Order of two Bloch levels at M in a hexagonal lattice with space group P6cc

A particle in the infinite continuum has H = −∇² + V, with

V = −0.6 C₁ − C₂ − 0.4 C₃
C₁ = cos x + cos y + cos(x − y)
C₂ = sin 2z
C₃ = [cos(3x − 2y) − cos(3x − y) − cos(2x − 3y) + cos(2x + y) + cos(x − 3y) − cos(x + 2y)] sin z

The coordinates are the phases bᵢ·r of the cell's reciprocal basis, so ∇² = ∂x² + ∂x∂y + ∂y² + 0.5∂z², with energies in units of ħ²b₁²/2m. Reciprocal vectors G = (h, j, l) have integer entries, and |G|² = h² + hj + j² + 0.5l².

At Bloch vector k = (1/2, 0, 0), sector A is even under (x, y, z) → (x, x − y, z + π), and odd under (−x, −x + y, z + π). Sector B is even under (−x, −x + y, z + π) and (−x, −y, z). Bound their lowest levels, E_A and E_B, and Δ = E_B − E_A.

Bounds are rounded outwards (lower ones down, upper ones up), and each term in a sum's upper bound is rounded up. Percentages, and bounds on Δ for this V, come from the printed numbers.

Term by term V ≥ −(0.6×3 + 1×1 + 0.4×6) = −5.2, and subdividing the cell proves V ≥ v = −2.81.

Sector A has symmetrized waves of kinetic energy 0.25, 1.25, 1.25, …, of which ten are needed.

function | kinetic energy t | mean square
f₁ = sin(x/2) | 0.25 | 1/2
f₂ = sin(3x/2 − y) + sin(x/2 + y) | 1.75 | 1
f₃ = sin(3x/2) | 2.25 | 1/2
f₄ = sin(x/2) sin 2z | 2.25 | 1/4
f₅ = sin(5x/2 − y) sin z − sin(3x/2 + y) sin z | 5.25 | 1/2
f₆ = sin(5x/2 − 2y) sin z − sin(x/2 + 2y) sin z | 5.75 | 1/2
f₇ = sin(3x/2 − 3y) sin z | 7.25 | 1/4
f₈ = sin(5x/2 − 3y) sin z + sin(x/2 − 3y) sin z | 8.25 | 1/2
f₉ = sin(7x/2 − 2y) sin z − sin(3x/2 + 2y) sin z | 9.75 | 1/2
f₁₀ = sin(7x/2 − y) sin z − sin(5x/2 + y) sin z | 10.25 | 1/2

C₁f₁ = −(1/2) f₁ + (1/2) f₂ + (1/2) f₃
C₂f₁ = f₄
C₃f₁ = (1/2) f₅ − (1/2) f₆ + f₇ − (1/2) f₈ + (1/2) f₉ − (1/2) f₁₀
Vf₁ = 0.3 f₁ − 0.3 f₂ − 0.3 f₃ − f₄ − 0.2 f₅ + 0.2 f₆ − 0.4 f₇ + 0.2 f₈ − 0.2 f₉ + 0.2 f₁₀

So f₁ has energy θ = 0.25 + 0.3 = 0.55, and squared couplings (after normalization) w₂ = 0.3²×2 = 0.18, w₃ = 0.3² = 0.09, w₄ = 1²/2 = 0.5, w₅ = 0.2² = 0.04, w₆ = 0.2² = 0.04, w₇ = 0.4²/2 = 0.08, w₈ = 0.2² = 0.04, w₉ = 0.2² = 0.04 and w₁₀ = 0.2² = 0.04. W = V − v is nonnegative with mean 3.11 in f₁, so Cauchy–Schwarz gives W ≥ |Wf₁⟩⟨Wf₁|/⟨f₁, Wf₁⟩ (Aronszajn). This rank-one term lifts the lowest level of −∇² + v from −2.56 to at least E, for any E between that and the next level, −1.56, at which Σ w/(t + v − E) ≤ 3.11²/(E + 2.56) − 3.11. At E = −1.57 the left side is 0.18/0.51 + 0.59/1.01 + 0.04/4.01 + 0.04/4.51 + 0.08/6.01 + 0.04/7.01 + 0.04/8.51 + 0.04/9.01 ≤ 0.353 + 0.585 + 0.010 + 0.009 + 0.014 + 0.006 + 0.005 + 0.005 = 0.987 and the right is at least 6.659, so E_A ≥ −1.57. V averages 0.3 in f₄, so f₁ + u f₄ has energy (0.55 − u + 1.275 u²)/(1 + 0.5 u²), and u = 0.45 gives E_A ≤ 0.33.

Sector B starts at t = 0.25, 0.75, 1.75, …, of which ten are needed.

function | t | mean square
g₁ = cos(x/2) | 0.25 | 1/2
g₂ = cos(x/2 − y) | 0.75 | 1/2
g₃ = cos(3x/2 − y) + cos(x/2 + y) | 1.75 | 1
g₄ = cos(3x/2) | 2.25 | 1/2
g₅ = cos(x/2) sin 2z | 2.25 | 1/4
g₆ = cos(5x/2 − y) sin z − cos(3x/2 + y) sin z | 5.25 | 1/2
g₇ = cos(5x/2 − 2y) sin z − cos(x/2 + 2y) sin z | 5.75 | 1/2
g₈ = cos(5x/2 − 3y) sin z − cos(x/2 − 3y) sin z | 8.25 | 1/2
g₉ = cos(7x/2 − 2y) sin z − cos(3x/2 + 2y) sin z | 9.75 | 1/2
g₁₀ = cos(7x/2 − y) sin z − cos(5x/2 + y) sin z | 10.25 | 1/2

C₁g₁ = (1/2) g₁ + g₂ + (1/2) g₃ + (1/2) g₄
C₂g₁ = g₅
C₃g₁ = −(1/2) g₆ + (1/2) g₇ − (1/2) g₈ + (1/2) g₉ − (1/2) g₁₀
Vg₁ = −0.3 g₁ − 0.6 g₂ − 0.3 g₃ − 0.3 g₄ − g₅ + 0.2 g₆ − 0.2 g₇ + 0.2 g₈ − 0.2 g₉ + 0.2 g₁₀

Here θ = 0.25 − 0.3 = −0.05, and w₂ = 0.6² = 0.36, w₃ = 0.3²×2 = 0.18, w₄ = 0.3² = 0.09, w₅ = 1²/2 = 0.5, w₆ = 0.2² = 0.04, w₇ = 0.2² = 0.04, w₈ = 0.2² = 0.04, w₉ = 0.2² = 0.04 and w₁₀ = 0.2² = 0.04. Now W has mean 2.51, and E = −2.1 lies between −2.56 and −2.06. The sum is 0.36/0.04 + 0.18/1.04 + 0.59/1.54 + 0.04/4.54 + 0.04/5.04 + 0.04/7.54 + 0.04/9.04 + 0.04/9.54 ≤ 9.000 + 0.174 + 0.384 + 0.009 + 0.008 + 0.006 + 0.005 + 0.005 = 9.591, against 2.51²/0.46 − 2.51 ≥ 11.185, so E_B ≥ −2.1. V averages 0 in g₂, so g₁ + u g₂ has energy (−0.05 − 1.2 u + 0.75 u²)/(1 + u²), and u = 0.54 gives E_B ≤ −0.37.

So far −2.43 ≤ Δ ≤ 1.2, which leaves the order open. Now let P project on a sector's n functions of least kinetic energy, listed above or not. Ritz's upper bound ignores the rest. Schur's lower bound keeps the couplings to them, but lowers V to −2.81 among them. Aronszajn's lowers W = V + 2.81 ≥ 0 to WP(PWP)⁻¹PW, and also bounds the second level, which Temple's inequality needs.

sector | n | Ritz (upper) | Schur | Aronszajn | Temple | (upper − best lower)/splitting | time
A | 1 | 0.55 | −1.57 | −1.57 | no bound | 242% | 3 ms
A | 3 | 0.55 | −1.26 | −1.14 | no bound | 193% | 5 ms
A | 9 | 0.15 | −0.14 | −0.07 | −14.51 | 25% | 6 ms
A | 24 | 0.079 | 0.032 | 0.033 | −0.669 | 5.3% | 10 ms
A | 56 | 0.0522 | 0.0478 | 0.0479 | −0.0579 | 0.49% | 22 ms
A | 125 | 0.048923 | 0.048823 | 0.048824 | 0.043611 | 0.011% | 69 ms
A | 180 | 0.048869 | 0.048832 | 0.048832 | 0.046500 | 0.0042% | 0.1 s
B | 1 | −0.05 | −2.28 | −2.10 | no bound | 234% | 4 ms
B | 3 | −0.51 | −1.33 | −1.16 | no bound | 74% | 3 ms
B | 8 | −0.70 | −1.09 | −0.96 | −1.44 | 30% | 5 ms
B | 18 | −0.811 | −0.834 | −0.832 | −0.888 | 2.4% | 7 ms
B | 42 | −0.8223 | −0.8272 | −0.8270 | −0.8489 | 0.54% | 15 ms
B | 96 | −0.82585 | −0.82608 | −0.82608 | −0.82796 | 0.026% | 41 ms
B | 181 | −0.8260384 | −0.8260450 | −0.8260450 | −0.8261436 | 0.00075% | 0.1 s

Hence −0.8749140 ≤ Δ ≤ −0.8748704, and B is lower. Among all the levels at this k (uncertified), E_A is band 3 and E_B is band 1.

First-order perturbation theory gives Δ = −0.6. Second order gives 0.55 − 0.18/1.5 − 0.59/2 − 0.04/5 − 0.04/5.5 − 0.08/7 − 0.04/8 − 0.04/9.5 − 0.04/10 ≈ 0.095 for A, which is provably too high, by about 5.3% of |Δ|. For B it gives −0.05 − 0.36/0.5 − 0.18/1.5 − 0.59/2 − 0.04/5 − 0.04/5.5 − 0.04/8 − 0.04/9.5 − 0.04/10 ≈ −1.213, which is provably too low, by about 44% of |Δ|.

With λV in place of V, the two unrounded second-order sums predict Δ ≈ −0.6 λ − 0.7086 λ².

λ | predicted | certified Δ
−1 | −0.109 | [0.160, 0.161]
0.25 | −0.194 | [−0.188, −0.187]
0.5 | −0.477 | [−0.419, −0.418]
1 | −1.31 | [−0.875, −0.874]
2 | −4.03 | [−1.54, −1.53]
4 | −13.7 | [−2.37, −2.36]